⁴⁵Ti in the f7/2–p3/2 shell model with a Gaussian force

⁴⁵Ti is modelled as two protons and three neutrons outside an inert ⁴⁰Ca core, in the finite basis of the orbits 0f7/2 and 1p3/2 at ε = 0 and 2.1 MeV. They interact only through the force v exp(−r₁₂²/b²), for oscillator orbitals of length b, with v = −36, −24, 0 and 0 MeV in triplet-even, singlet-even, triplet-odd and singlet-odd states. Bound the ground-state energy E, the lowest of 1,362 levels.

Bounds are rounded outwards (lower ones down, upper ones up). Gaps come from the printed numbers.

Diagonal elements of the interaction V, in MeV:
f7/2–f7/2, J = 0…7: −1.58, −1.42, −0.67, −1.04, −0.33, −1.00, −0.22, −2.33
f7/2–p3/2, J = 2…5: −1.00, −1.18, −0.57, −2.30 (T = 0) and −0.97, −0.18, −0.36, 0 (T = 1)
p3/2–p3/2, J = 0…3: −1.47, −1.39, −0.47, −2.10
Between J = 0 pairs in f7/2, p3/2, V ≈ [−1.58, −0.53; −0.53, −1.47].

Average over all determinants of protons (f7/2)², neutrons (f7/2)³. Pair counts times means of the unrounded V, isospin 0 then 1, are 3.375·(−1.596) + 6.625·(−0.385) for f7/2–f7/2. With Σε = 0, this centroid gives E ≤ −7.93.

H is the sum over 10 pairs of V + (ε₁ + ε₂)/4, whose lowest eigenvalues, with their (J, T), are at least −2.329 (7, 0), −2.219 (5, 0), −1.786 (0, 1) and −1.781 (3, 0). So E ≥ 10·(−2.329) ≥ −23.29.

Minimizing ⟨H⟩ over two-body density matrices that obey necessary conditions gives a lower bound. Coupled to good angular momentum, the matrix has 30 entries, with ⟨T²⟩ ≥ 3/4. D, Q and G require ⟨O†O⟩ ≥ 0 for O = aa, a†a† and a†a, and T1 and T2 require ⟨O†O + OO†⟩ ≥ 0 for a†a†a† and a†a†a, in blocks labelled by the rank and isospin of O. Where a row's optimum clearly violates a block not yet imposed, one is named.
conditions | blocks, largest size | E ≥ | gap | violated eigenvalue | time
D | 12, 3 | −20.03 | 174% | G(7, 0): −0.36 | 20 ms
DQ | 24, 3 | −20.03 | 174% | G(7, 0): −0.36 | 30 ms
DG | 28, 4 | −14.50 | 49% | T2(9/2, 1/2): −0.067 | 40 ms
DQG | 40, 4 | −14.50 | 49% | T2(9/2, 1/2): −0.067 | 50 ms
+T1 | 58, 12 | −14.50 | 49% | T2(9/2, 1/2): −0.067 | 0.1 s
+T2 | 79, 34 | −13.70 | 31% | – | 0.3 s
From above, Hartree–Fock (0.2 s) gives −11.38 and diagonalization (1,362 states, 50 ms) gives −12.34. So −13.70 ≤ E ≤ −12.34 MeV, with the lower bound from the +T2 row, whose own certificate isn't printed. Gaps to that upper bound are shares of 4.41 MeV, the trial state's gain below the centroid.

In the trial state, the DQG certificate's squares make up its gap of 2.16 MeV (G 69%, D 31%). Of its 16 G blocks, these matter most. Listed, from unrounded values, are the lowest eigenvalue at the DQ optimum, the MeV lost if the block is dropped, its squares' value in the trial state, and the main transitions in its leading square.
block | eigenvalue | loss | value | transitions
(5, 0) | −0.36 | 0.34 | 0.27 | 73% p3/2→f7/2, 18% f7/2→f7/2, 9% f7/2→p3/2
(1, 0) | −0.15 | 0.29 | 0.11 | 56% p3/2→p3/2, 44% f7/2→f7/2
(7, 0) | −0.36 | 0.23 | 0.67 | 100% f7/2→f7/2
(3, 0) | −0.26 | 0.11 | 0.16 | 46% f7/2→f7/2, 37% p3/2→f7/2, 10% p3/2→p3/2
(1, 1) | −0.32 | 0.024 | 0.23 | 59% f7/2→f7/2, 41% p3/2→p3/2
(2, 0) | −0.21 | 0.0085 | 0.04 | 79% p3/2→f7/2, 21% f7/2→p3/2

The orbits' occupations (uncertified), and the number of pairs in the fullest J = 0 isotriplet, with I the total spin:
optimum | f7/2 | p3/2 | pairs | ⟨I²⟩
DQ | 4.61 | 0.39 | 6.00 | 1.8
DQG | 4.56 | 0.44 | 2.41 | 0.0
+T1 | 4.56 | 0.44 | 2.41 | 0.0
+T2 | 4.58 | 0.42 | 2.00 | 1.7
Hartree–Fock | 4.57 | 0.43 | 0.62 | 29.1
diagonalization | 4.74 | 0.26 | 1.39 | 15.8

With ⟨H⟩ ≤ −12.34 added, the last rung proves that the lowest state has, on average, 3.28 to 5.00 nucleons in f7/2 and 0.00 to 1.72 in p3/2.